The mean radius and contact density of a quark pair in the Cornell potential, for l = 0

One particle moves in the 3D continuum with H = −½∇² + V, where V = −2/r + r. Its lowest state with angular momentum l = 0 is ψ, with energy E₀. Enclose the mean radius ⟨r⟩ and the contact density 2π|ψ(0)|², using trial functions that are exp(−κr) times a polynomial of n terms. Bounds are rounded outwards. Widths are taken from the printed bounds; other table entries, intermediate steps and diagnostics use unrounded values.

The bound τ is rounded up, except where it multiplies another number. The table's energies E and the margin after “within” are rounded up too.

As r is convex in 1/r, it lies above its tangent at r = 4/3, 8/3 − 16/(9r). So V ≥ 8/3 − 34/(9r), and the second l = 0 level is at least β = 8/3 − (34/9)²/8 = 143/162 ≈ 0.8827.

Take the radial trial function φ = g = exp(−2r). Averages over the density g²r² are [rᵏ] = (k + 2)!/(2×4ᵏ). Hφ = hg, with h = −2 + r. So E = [h] = −2 + 3/4 = −5/4 = −1.25, and [h²] = 4 − 3 + 3/4 = 7/4 = 1.75, which before rounding leaves the variance σ² ≈ 0.18750. By Temple and Eckart, φ's angle to ψ has tan θ ≤ τ = σ/(β − E) = 0.43301/2.1327 ≈ 0.20304.

A small angle alone does not bound an unbounded A. But expanding ⟨ψ|A|φ⟩ about either state shows that their means differ by at most τ(Δ + Δ_ψ), where Δ and Δ_ψ are the standard deviations of A in φ and ψ. For A = r, φ has ⟨A⟩ = 3/4 = 0.75 and ⟨A²⟩ = 3/4, so Δ = 0.4330. The gap limits ψ's spread: Aψ's excited part has the energy ½⟨A′²⟩, so Δ_ψ² ≤ ⟨A′²⟩/(2(β − E)) ≤ 0.4842². So ⟨A⟩ ≤ 0.7500 + 0.2030×(0.4330 + 0.4842) < 0.9363. From below, A ≥ 0 is enough (Weinhold): ⟨A⟩ ≥ ⟨ψ|A|φ⟩²/0.7500 ≥ (0.7500 − 0.2030×0.4330)²/(0.7500(1 + τ²)) ≈ 0.5613.

Schwinger's identity gives 2π|ψ(0)|² = ⟨V′⟩, so take A = V′ − 1 = 2/r², which lies between 0 and 2/r² ≤ 16T by Hardy's inequality. For l = 0, the kinetic energy T obeys T/2 − 2/r ≥ −4, so T ≤ 2(H + 4). The error δ = φ − ψ cos θ has ‖δ‖² ≤ τ²/(1 + τ²) = 0.0396 and, by Temple, ⟨δ|H − E₀|δ⟩ = E − E₀ ≤ σ²/(β − E) = 0.08792. So ⟨δ|T|δ⟩ ≤ 2(0.0879 + 0.0396×2.750) ≈ 0.394. In φ, ⟨A⟩ = 16, and since √⟨A⟩ is a norm, cos θ √⟨A⟩ in ψ is within 2.51 of 4.000. That gives [3.2, 45.2] for 2π|ψ(0)|².

Each row takes the round κ with the least τ, in a range set by a numerical estimate of ⟨r⟩, with round coefficients up to n = 2 and Ritz vectors beyond, all evaluated in exact rationals. The times leave out the search:
n | κ | ms | E | σ | τ | ⟨r⟩ in φ | in ψ | ⟨V′⟩ in φ | in ψ
1 | 2 | 0.2 | −1.25000 | 0.433 | 0.204 | 0.7500 | [0.561, 0.937] | 17.00 | [3.2, 45.2]
2 | 3 | 0.5 | −1.30952 | 0.187 | 0.0856 | 0.6190 | [0.557, 0.690] | 22.43 | [13.6, 33.7]
3 | 10/3 | 1 | −1.31427 | 0.0222 | 0.0102 | 0.6396 | [0.632, 0.648] | 20.90 | [19.7, 22.1]
4 | 11/3 | 2 | −1.31433 | 0.0153 | 0.00699 | 0.6389 | [0.634, 0.645] | 20.92 | [20.1, 21.8]
6 | 3 | 2 | −1.31434 | 0.00105 | 0.000477 | 0.63881 | [0.63848, 0.63921] | 20.91 | [20.85, 20.97]
8 | 3 | 4 | −1.31434 | 8.07×10⁻⁵ | 3.68×10⁻⁵ | 0.638811 | [0.638785, 0.638842] | 20.9124 | [20.9083, 20.9166]
12 | 9/2 | 7 | −1.31434 | 3.07×10⁻⁷ | 1.40×10⁻⁷ | 0.63881078 | [0.63881068, 0.63881090] | 20.912444 | [20.912428, 20.912460]

The last intervals are 3.4×10⁻⁵% and 0.00015% of their middles wide. Finite differences (uncertified) give ⟨r⟩ = 0.6388 and 2π|ψ(0)|² = 20.91, and the rest of the spectrum from 1.54, so β keeps 77% of the gap. The worked φ's true tan θ is 0.15, against 0.21. For ⟨r⟩, the true Δ_ψ is 0.347, against the last row's bound of 0.478. The worked φ's own value at the origin would give 16.00, and its ⟨V′⟩ is 17.00.